Is there a bond in the 8kσ state of BH⁵⁺?

An electron in ℝ³ has H = −½Δ − 5/r_A − 1/r_B in atomic units, with A and B fixed R apart. In ξ = (r_A+r_B)/R and η = (r_B−r_A)/R, the level that becomes 8k in the united atom, 8kσ, has axial angular momentum m = 0, no node in ξ and 7 nodes in η. With its energy E(R), does W = E + 5/R have a well, or dip under its limit at infinite R?

Bounds are rounded outwards (lower ones down, upper ones up), with the well's depth rounded down and distances after "good to" up. The percentage comes from the printed numbers.

The levels 1sσ, 2pσ, … differ only in η nodes and never cross. At large R the first 7 go to A's n = 1 to 6 and B's n = 1, so 8kσ ends at −25/98 on A, with n = 7 and parabolic numbers n₁ = 0, n₂ = 6. There W ≈ −25/98 + 4/R − 63/(5R²) − 4116/(25R³) (uncertified), which repels at long range through the charges 1 and 4 of the fragments.

With E = −2p²/R², 2r_Ar_B(H−E) is the sum of X = −∂(ξ²−1)∂ + p²(ξ²−1) − 6Rξ on ξ > 1 and Y = −∂(1−η²)∂ + p²(1−η²) − 4Rη on |η| < 1. X's lowest eigenvalue α and Y's eighth β grow with p and cancel at the level, so 8kσ lies above a trial energy exactly when α + β > 0 there. On Laguerre and Legendre series, X and Y are diagonal plus a sum of squares. Dropping the squares beyond a cut gives exact floors under α and β, and zeroing the coefficients beyond it gives ceilings.
An uncertified scan of the curve suggests three distances, and their energies the trial value W = −0.157, where p² = 2.5R + 0.0785R²:
R = 20, p² ≈ 81.400: α ≥ −109 and β ≥ 110, so α + β ≥ 1.
R = 25, p² ≈ 111.56: α ≤ −136.1 and β ≤ 135.6, so α + β ≤ −0.5.
R = 30, p² ≈ 145.65: α ≥ −163.5 and β ≥ 164.3, so α + β ≥ 0.8.
So W is under −0.157 at 25 but above it at 20 and 30, and has a minimum between. Shorter cuts at N Laguerre and L Legendre terms show how many that takes:
N | L | W(20) ≥ | W(25) ≤ | W(30) ≥ | well? | time
2 | 11 | −0.4035 | −0.1206 | −1.0933 | undecided | 5 ms
2 | 13 | −0.2168 | −0.1481 | −0.5019 | undecided | 6 ms
2 | 15 | −0.1666 | −0.1568 | −0.3981 | undecided | 7 ms
2 | 17 | −0.1609 | −0.1592 | −0.1674 | undecided | 7 ms
3 | 19 | −0.1444 | −0.1598 | −0.1557 | yes | 7 ms
3 | 21 | −0.1444 | −0.1598 | −0.1544 | yes | 8 ms

Closer triples narrow it. W(24) is at least 0.00090 under W(23) and 0.00019 under W(25). W(24.2) is at least 3.3×10⁻⁵ under W(24) and 6.3×10⁻⁶ under W(24.4). W(24.26) is at least 3.0×10⁻⁷ under W(24.24) and 7.8×10⁻⁸ under W(24.28). So a minimum lies within 0.02 of 24.26, where W ≤ −0.16011.

Here are more enclosures along 8kσ. The kinetic energy T, and W's slope, which the virial theorem gives as −(W+T)/R from unrounded values, are uncertified.
R | E | W + 25/98 | T | slope
15 | [−0.380, −0.379] | [0.208, 0.210] | 0.540 | −0.033
19 | [−0.3966, −0.3965] | [0.1216, 0.1218] | 0.372 | −0.013
24 | [−0.3685, −0.3684] | [0.0949, 0.0951] | 0.167 | −0.00027
31.1 | [−0.3147, −0.3146] | [0.1011, 0.1013] | 0.155 | −2.7×10⁻⁵
39 | [−0.2937, −0.2936] | [0.0896, 0.0898] | 0.234 | −0.0017
61 | [−0.2759, −0.2758] | [0.0611, 0.0613] | 0.249 | −0.00091

To cover the gaps between these points, note that the product RE falls as R grows, with slope −T. So a floor under E at R keeps W ≥ −0.165 inwards as far as (RE + 5)/(−0.165):
E(31.1) ≥ −0.315 gives RW ≥ −4.7965, good to 29.1.
E(29.1) ≥ −0.327 gives RW ≥ −4.5157, good to 27.4.
E(27.4) ≥ −0.3398 gives RW ≥ −4.31052, good to 26.2.
E(26.2) ≥ −0.3497 gives RW ≥ −4.16214, good to 25.23.
E(25.23) ≥ −0.358 gives RW ≥ −4.03234, good to 24.44.
E(24.44) ≥ −0.3647 gives RW ≥ −3.913268, good to 23.72.
E(23.72) ≥ −0.3708 gives RW ≥ −3.795376, good to 23.01.
E(23.01) ≥ −0.3765 gives RW ≥ −3.663265, good to 22.21.
E(22.21) ≥ −0.3825 gives RW ≥ −3.495325, good to 21.2.
E(21.2) ≥ −0.389 gives RW ≥ −3.2468, good to 19.7.
E(19.7) ≥ −0.396 gives RW ≥ −2.8012, good to 17.
E(17) ≥ −0.395 gives RW ≥ −1.715, good to 10.4.
E(10.4) ≥ −0.316 gives RW ≥ 1.7136, good to 0.
That is 13 steps. W ≥ −0.161 takes 33 steps (0.2 s). W ≥ −0.16025 takes 84 steps (0.5 s).

So the least W for R ≤ 31.1 is in [−0.16025, −0.16011], a gap of 2.2% of the depth 0.00626 that comes next. Leaving the well outwards costs at least 0.00626 hartree, as W(31.1) ≥ −0.15385. Its bottom is at least 0.094 above −25/98, so this well is only metastable.